The hyperfine ground state of a quantum dot with 68 nuclei

A spin 1/2, S₁, has H = Σ A S₁·I (model values, MHz) with 6 × ¹¹⁵In (I = 9/2, A = 30), 6 × ²⁷Al (I = 5/2, A = 20), 6 × ¹¹⁵In (I = 9/2, A = 10) and 50 × ²⁷Al (I = 5/2, A = 5). Bound the lowest energy E₀.

Bounds are rounded outwards (lower ones down, upper ones up), term by term in the sums for δ and for the coupled state. Errors come from the printed bounds.

E₀ is at least the sum of the minima of H's parts, and for spins a ≤ b a dot product lies between −a(b+1) and ab. Nucleus by nucleus, E₀ ≥ −6×30×(1/2)×(9/2 + 1) − 6×20×(1/2)×(5/2 + 1) − 6×10×(1/2)×(9/2 + 1) − 50×5×(1/2)×(5/2 + 1) = −1307.5.

Call the groups' total spins S₂ to S₅. A star of bonds has no sign problem, so by Perron–Frobenius the ground state has each at its largest size, K = 6×9/2 = 27 for S₂, 6×5/2 = 15 for S₃, 6×9/2 = 27 for S₄ and 50×5/2 = 125 for S₅. Lieb–Mattis gives its total spin, S = |27 + 15 + 27 + 125 − 1/2| = 387/2. The collinear state gives E₀ ≤ −(1/2)×(30×27 + 20×15 + 10×27 + 5×125) = −1002.5, and group by group E₀ ≥ −30×(1/2)×(27 + 1) − 20×(1/2)×(15 + 1) − 10×(1/2)×(27 + 1) − 5×(1/2)×(125 + 1) = −1035.

Slice the couplings into nested layers, each with one coupling to a sum of spins S(…):
  10 S₁·S₂ ≥ −10×(1/2)×(27 + 1) = −140
  10 S₁·S(2,3) ≥ −10×(1/2)×(42 + 1) = −215
  5 S₁·S(2,3,4) ≥ −5×(1/2)×(69 + 1) = −175
  5 S₁·S(2,3,4,5) ≥ −5×(1/2)×(194 + 1) = −487.5
So E₀ ≥ −1017.5.

For spin 1/2 and A > 0 the ground state has every group up and the central spin down, mixed with single flip-flops. Its energy is −ΣAK/2 − δ, where the secular equation reads δ = Σ A²K/(2ΣAK + 2δ − A). Here 2ΣAK = 4010 and A²K = 30²×27 = 24300, 20²×15 = 6000, 10²×27 = 2700, 5²×125 = 3125. The right side falls with δ, so upper and lower bounds alternate, starting from half the largest A:
  δ ≤ 15 gives δ ≥ 24300/4010 + 6000/4020 + 2700/4030 + 3125/4035 ≥ 6.059 + 1.492 + 0.669 + 0.774 = 8.994
  δ ≥ 8.994 gives δ ≤ 24300/3997.988 + 6000/4007.988 + 2700/4017.988 + 3125/4022.988 ≤ 6.079 + 1.498 + 0.672 + 0.777 = 9.026
So E₀ ≥ −(4010/4 + 9.026) = −1011.526, and E₀ ≤ −1011.494.

From above, couple spins of sizes a and b to c (a ⊗ b → c), step by step. In a coupled state Sᵢ acts as gᵢS(X) (projection theorem), with g = 1 at first. Joining X to Y adds the energy G times the product S(X)·S(Y), where G = Σ A gᵢgⱼ over the bonds between them:
  Align S(2,3,4) to 69: g = 5/23 for spin 15 and 9/23 for spin 27.
  S₁ with S(2,3,4), 1/2 ⊗ 69 → 137/2: product (4760.75 − 0.75 − 4830)/2 = −35, G = 30×(9/23) + 20×(5/23) + 10×(9/23) = 20, energy −700; g scales by (0.75 − 35)/4760.75 = −1/139 and 140/139.
  S(1,2,3,4) with S₅, 137/2 ⊗ 125 → 387/2: product (37635.75 − 4760.75 − 15750)/2 = 8562.5, G = 5×(−1/139) = −5/139, energy < −308.0.
So E₀ ≤ −700 − 308.0 = −1008.0, with S = 387/2.

Diagonalizing 5 states certifies −1011.5237 ≤ E₀ ≤ −1011.5236 MHz. Measured from the upper end, and relative to the 9.0236 that it gains below the collinear state, the errors are 3280% for nuclei, 260% for groups, 66% for layers, 0.027% for δ's lower bound on E₀ and 39% for the coupled state. At total Sᶻ = 387/2, ⟨Sᶻ⟩ ≈ −0.496 for S₁, 26.997 for S₂, 14.999 for S₃, 27.000 for S₄ and 125.000 for S₅.